A biaxial molecular magnet of spin 6 in a field along its hard axis: bounds from sums of squares

A giant spin has the anisotropy D S_z² + E′(S_x² − S_y²), with D = −1 and E′ = 0.3, so that z is its easy axis and x its hard one. The Zeeman field is (6, 0, 0). On the 13 states of S = 6, with [S_x, S_y] = iS_z,
H = 0.3 S_x² − 0.3 S_y² − S_z² − 6 S_x.
Bound the lowest eigenvalue E.

Bounds are rounded outwards (lower ones down, upper ones up). Gaps and percentages come from the printed numbers, unless stated otherwise.

A coherent state along the unit vector n has ⟨S_x²⟩ = 33 n_x² + 3, so ⟨H⟩ = 9.9 n_x² − 9.9 n_y² − 33 n_z² − 36 n_x − 3. At n = (0.42, 0, √0.8236), E ≤ −43.552. At the unrounded minimum the curvatures of ⟨H⟩/S are 7.700 and 11.78, so harmonic fluctuations would lower its −43.5524 by (√11.78 − √7.700)²/4, to −43.6604 (uncertified). With m the projection on the unrounded best n, the states m = 5 and 4 lie 9.74 and 18.2 above m = 6, and |⟨6|H|4⟩| ≈ 1.51. Mixing m ≥ 4 gives E ≤ −43.6804, m ≥ 2 gives E ≤ −43.6881 and m ≥ −2 gives E ≤ −43.6885.

Berezin–Lieb. H is an integral over coherent-state projectors, which resolve the identity, of a function found by S_x → 7 n_x and S_x² → 7·7.5 n_x² − 3.5. So E is at least that function's minimum on the sphere. The function is 15.75 n_x² − 15.75 n_y² − 52.5 n_z² − 42 n_x + 3.5. Adding 52.5 (n² − 1) and completing squares, E ≥ 3.5 − 52.5 − 21²/68.25 ≥ −55.462.

Real squares. Adding 1 times the Casimir S_x² + S_y² + S_z² = 42 gives H + 42 = 1.3 S_x² + 0.7 S_y² − 6 S_x. Completing each square, E ≥ −42 − 3²/1.3 ≥ −48.924. Equality would need the sharp values S_x ≈ 2.31 and S_y = 0, against ΔS_y ΔS_z ≥ |⟨S_x⟩|/2 ≈ 1.155.

Complex squares are positive too, and bring in the commutators:
A = 1.3006 S_x − 2.99, A†A = 1.69156036 S_x² − 7.777588 S_x + 8.9401,
B = 0.0006 S_z − 0.02 iS_y, B†B = 0.0004 S_y² + 0.00000036 S_z² − 0.000012 S_x.
With 1.0006 times the Casimir,
H + 42.0252 = 1.3006 S_x² + 0.7006 S_y² + 0.0006 S_z² − 6 S_x = A†A/1.3006 + B†B/0.0006 + r S_y² − 2.99²/1.3006,
where r = 0.7006 − 0.02²/0.0006 ≈ 0.034 > 0. So E ≥ −42.0252 − 2.99²/1.3006 ≥ −48.900.

Diagonalization gives E ≤ −43.689078, which is about 0.137 below the best coherent state's −43.5524. Gaps are shares of that 0.137. The ground state's unrounded moments give ⟨A†A/1.3006⟩ ≈ 2.6, ⟨B†B/0.0006⟩ ≈ 2.5 and ⟨r S_y²⟩ ≈ 0.13. The harmonic estimate is too high by 21%. The best sums of squares of polynomials of degree d in the spin give these bounds, beside the (uncertified) moments of their dual solutions. Each row has its own certificate, which isn't printed, so d = 1 can beat the rounded squares above.
d | operators | E ≥ | gap | ⟨S_x²⟩ | ⟨S_y²⟩ | ⟨S_z²⟩ | ⟨S_x⟩ | time
1 | 4 | −48.897763 | 3802% | 5.28 | 0.04 | 36.68 | 2.30 | 30 ms
2 | 9 | −43.699448 | 7.6% | 7.99 | 3.88 | 30.12 | 2.47 | 80 ms
3 | 16 | −43.692083 | 2.2% | 8.04 | 3.84 | 30.12 | 2.47 | 0.2 s
4 | 25 | −43.689079 | 0.00073% | 8.02 | 3.84 | 30.14 | 2.47 | 0.6 s
exact | – | −43.689079 | – | 8.02 | 3.84 | 30.14 | 2.47 | –

For other spins, with the linear terms multiplied by S/6, the energy, that scale and each method's gap are below. The row S = 6 uses the figures above, and the others unrounded ones.
S | E ≤ | scale | Berezin–Lieb | real squares | d = 1 | d = 2
3 | −11.183 | 0.107 | 5956% | 2387% | 2367% | 23%
6 | −43.689 | 0.137 | 8593% | 3821% | 3802% | 7.6%
12 | −173.171 | 0.275 | 8165% | 3819% | 3809% | 2.2%
24 | −689.680 | 0.555 | 7915% | 3801% | 3795% | 0.91%